Weighted cluster bounds for the t–J–V model on the Cairo pentagonal lattice at n = 3/4

Spin-½ electrons move on an infinite two-dimensional lattice with sites A, B, C, D, E and F in each cell, and the operators c are projected so that no site is doubly occupied. Each cell's bonds, with the far end's cell offset in brackets, are of two types:
  α: A–C, A–E, B–D, B–E, B–F(1,0), D–A(1,0), B–C(0,1), F–A(0,1)
  β: C–D, E–F
Coordination numbers are 4 for A and B, and 3 for C, D, E and F.

  H = Σ_bonds [−t T_ij + V n_i n_j + J(S_i·S_j − (1/4) n_i n_j)],

with T_ij = Σ_σ (c†_iσ c_jσ + h.c.), n_i = n_i↑ + n_i↓ and S_i the spin at i. Here t = 1, V = 0.5 and J = 1. There are n = 3/4 electrons per site, or 9/2 per cell, and e is the ground-state energy per site. How well do clusters of 2 to 10 sites bound e from below?

Bounds are rounded outwards (lower ones down, upper ones up), and levels are rounded down unless marked “about”. Unless stated otherwise, gaps and percentages come from the printed numbers.

Single bonds. Sharing each site's terms equally among its bonds writes H − μ Σ n_i, with μ = 1.7, as a sum of two-site operators h.
  α, 8 per cell (1 = A, 2 = C): h = −T_12 + S_1·S_2 + 0.25 n_1 n_2 − 0.425 n_1 − (17/30) n_2. With N = 0 to 2 electrons the lowest levels are 0, −1.4984 and −179/120.
  β, 2 per cell (1 = C, 2 = D): h = −T_12 + S_1·S_2 + 0.25 n_1 n_2 − (17/30)(n_1 + n_2). The levels are 0, −47/30 and −49/30.
A cell has ⟨Σ n_i⟩ = 4.5, so e ≥ [8 × (−1.4984) + 2 × (−1.6334) + 1.7 × 4.5]/6 ≥ −1.2674.

Upper bounds come from trial states. Uncorrelated sites, filled at random, have energy 15/64. A Fermi sea with one fixed spin direction on each site in a tripled cell (a net spin of 0.15 per site, densities that differ by up to 0.41 on equivalent sites) gives e ≤ −0.3220. Separate strips holding 9/10 of the bonds, in matrix-product states of bond dimension 120, give e ≤ −0.5601. A gap is the distance from a lower bound to −0.5601, relative to the energy 15/64 + 0.5601 ≈ 0.7945 gained over the uncorrelated sites.

Anderson's clusters. Averaging a ground state over the lattice's symmetries keeps its energy and gives equivalent terms equal means. The equivalent sites are A ~ B and C ~ D ~ E ~ F. So if a cluster operator h has the same total coefficient, for each type of term, as one cell of H − μ Σ n_i, then 6e − 4.5μ = ⟨h⟩, which is at least the lowest level λ of h over all sectors of particle number and Sᶻ. Each bound has its own best μ, and a cluster's means refer to a mixture of the lowest states of h with the right density. The table gives the lower bound on e when each total is shared equally, and when the shares are optimized. Sites are named by position, so B10 is site B of cell (1,0).
row | sites | shape | bonds | largest sector | equal weights | optimized | gap | seconds
(a) | A00 C00 D00 | path | 1α 1β | 6 | −1.2638 | −1.1943 | 80% | <0.1
(b) | A00 C00 D00 E00 | path | 2α 1β | 12 | −1.1223 | −1.0639 | 63% | <0.1
(c) | A00 B00 E00 F00 | star | 2α 1β | 12 | −1.1237 | −0.9761 | 52% | <0.1
(d) | A00 B00 C00 D00 E00 | 5-ring | 4α 1β | 30 | −0.8642 | −0.8580 | 37% | <0.1
(e) | A00 B00 C00 D00 A10 | tree | 3α 1β | 30 | −1.0345 | −0.9688 | 51% | 0.1
(f) | A00 B00 C00 D00 E00 F00 | 5-ring, one dangling site | 4α 2β | 90 | −0.8930 | −0.8197 | 33% | 0.2
(g) | B00 A01 B01 C01 D01 A11 | tree | 4α 1β | 90 | −0.9655 | −0.9655 | 51% | <0.1
(h) | A00 B00 C00 D00 E00 F00 C01 | 5-ring, two dangling sites | 5α 2β | 210 | −0.8729 | −0.7982 | 30% | 0.4
(i) | A00 B00 D00 E00 F00 C01 F10 | tree | 5α 1β | 210 | −0.9167 | −0.8032 | 31% | 0.4
(j) | B00 D00 A10 B10 E10 F10 A11 C11 | two 5-rings | 8α 1β | 560 | −0.8233 | −0.7955 | 30% | 0.4
(k) | B00 C00 D00 A10 B10 E10 F10 A11 | 5-ring, three dangling sites | 6α 2β | 560 | −0.9273 | −0.8037 | 31% | 0.7
(l) | A00 B00 C00 D00 E00 F00 A01 C01 F10 | two 5-rings, one dangling site | 8α 2β | 1680 | −0.8249 | −0.7515 | 24% | 3
(m) | A00 B00 C00 D00 E00 F00 C01 A10 F10 | 5-ring, four dangling sites | 7α 2β | 1680 | −0.8664 | −0.7534 | 24% | 2
(n) | B00 D00 C01 D01 A10 B10 E10 F10 A11 C11 | three 5-rings | 10α 2β | 4200 | −0.7977 | −0.7472 | 24% | 6
(o) | B00 C00 D00 E00 C01 A10 B10 E10 F10 A11 | 5-ring, five dangling sites | 8α 2β | 4200 | −0.8772 | −0.7420 | 23% | 7
With equal weights (f), (g), (h), (i), (k), (l), (m) and (o) each lose to some smaller cluster. Optimized, (j) with 8 sites beats every equal-weight row. At equal size, optimized (o) beats (n) despite having fewer bonds.

Number the sites as listed, from 1. Row (a) has bonds α 12, β 23. Its optimized weights, at μ = 2.37, round to
  h = −8 T_12 − 2 T_23 + 8 S_1·S_2 + 2 S_2·S_3 + 2 n_1 n_2 + 0.5 n_2 n_3 − 4.74 n_1 − 7.09 n_2 − 2.39 n_3.
With 0, 1, 2, … electrons the lowest levels are about 0.00, −14.20, −17.832, −17.826. The proved minimum gives e ≥ [−17.8324 + 2.37 × 4.5]/6 ≥ −1.1946. A separate certificate, not shown, has less rounded coefficients, and its own minimum over all particle numbers gives −1.1943.

Row (d) has bonds α 13 15 24 25, β 34. Its optimized weights, at μ = 1.08, round to
  h = −4.11(T_13 + T_24)/2 − 3.89(T_15 + T_25)/2 − 2 T_34 + 4.42(S_1·S_3 + S_2·S_4)/2 + 3.58(S_1·S_5 + S_2·S_5)/2 + 2 S_3·S_4 + 1.2(n_1 n_3 + n_2 n_4)/2 + 0.8(n_1 n_5 + n_2 n_5)/2 + 0.5 n_3 n_4 − 2.16(n_1 + n_2)/2 − 2.89(n_3 + n_4)/2 − 1.43 n_5.
The levels are about 0.00, −5.30, −9.37, −10.005, −10.010, −7.88. The proved minimum gives e ≥ [−10.0100 + 1.08 × 4.5]/6 ≥ −0.8584. A separate certificate with less rounded coefficients gives −0.8580.

Row (f) has bonds α 13 15 24 25, β 34 56. Its optimized weights, at μ = 1.54, round to
  h = −3.53(T_13 + T_24)/2 − 4.47(T_15 + T_25)/2 − 1.37 T_34 − 0.63 T_56 + 2.94(S_1·S_3 + S_2·S_4)/2 + 5.06(S_1·S_5 + S_2·S_5)/2 + 0.6 S_3·S_4 + 1.4 S_5·S_6 − 0.14(n_1 n_3 + n_2 n_4)/2 + 2.14(n_1 n_5 + n_2 n_5)/2 − 0.71 n_3 n_4 + 1.21 n_5 n_6 − 3.08(n_1 + n_2)/2 − 0.7(n_3 + n_4)/2 − 4.48 n_5 − 0.98 n_6.
The levels are about 0.00, −6.73, −10.43, −11.44, −11.847, −11.851, −10.91. The proved minimum gives e ≥ [−11.8513 + 1.54 × 4.5]/6 ≥ −0.8203. A separate certificate with less rounded coefficients gives −0.8197.

Row (j) has bonds α 12 16 23 35 45 48 67 78, β 56. In its certificate, at μ = 1.02, h is the sum over rows of the coefficient times the average of the operators.
operators | equal share | mean at equal shares (uncertified) | optimized coefficient, rounded
T_ij on α bonds, total −8:
  T_12, T_23, T_48, T_78 | 1/2 | 0.30 | −3.75
  T_16, T_35, T_45, T_67 | 1/2 | 0.33 | −4.25
S_i·S_j on α bonds, total 8:
  S_1·S_2, S_2·S_3, S_4·S_8, S_7·S_8 | 1/2 | −0.34 | 3.17
  S_1·S_6, S_3·S_5, S_4·S_5, S_6·S_7 | 1/2 | −0.14 | 4.83
n_i n_j on α bonds, total 2:
  n_1 n_2, n_2 n_3, n_4 n_8, n_7 n_8 | 1/2 | 0.62 | −0.99
  n_1 n_6, n_3 n_5, n_4 n_5, n_6 n_7 | 1/2 | 0.45 | 2.99
n_i on C, D, E and F, total −4.08:
  n_2, n_8 | 1/2 | 0.86 | 0.06
  n_5, n_6 | 1/2 | 0.64 | −4.14
The terms that leave no choice add −2 T_56 + 2 S_5·S_6 + 0.5 n_5 n_6 − 2.04(n_1 + n_3 + n_4 + n_7)/4.
The levels are about 0.00, −4.67, −7.30, −8.51, −9.26, −9.359, −9.363, −8.94, −7.31. The proved minimum gives e ≥ [−9.3627 + 1.02 × 4.5]/6 ≥ −0.7955. Equal weights let ⟨n_2⟩ exceed ⟨n_5⟩ by 0.22, and the optimum brings both to about 0.76.

Reweighting (j) gains 0.0278, or 11% of its gap at equal weights. By the unrounded bounds of separate runs, reweighting only S_i·S_j gives 88% of that gain, only n_i gives 56%, only n_i n_j gives 47% and only T_ij gives 4%. Reweighting all but S_i·S_j gives 81%, all but n_i gives 96%, all but n_i n_j gives 98% and all but T_ij gives 99%.

The gap 0.2354 of (j) splits among the terms of H by the difference of their uncertified means:
term | coefficient per site | mean in the bound | in the best trial state | part of the gap
T_ij on α bonds | −4/3 | 0.4255 | 0.3069 | 0.158
T_ij on β bonds | −1/3 | 0.2291 | 0.2952 | −0.022
S_i·S_j on α bonds | 4/3 | −0.2243 | −0.1288 | 0.127
n_i n_j on α bonds | 1/3 | 0.4977 | 0.4946 | −0.001
S_i·S_j on β bonds | 1/3 | −0.1987 | −0.2849 | −0.029
n_i n_j on β bonds | 1/12 | 0.5725 | 0.5925 | 0.002

Result: −0.7420 ≤ e ≤ −0.5601, a gap of 23%. The lower bound comes from row (o), by a separate certificate that is not shown. The best mean-field energy found, −0.3220, is too high by 0.2381 to 0.4200.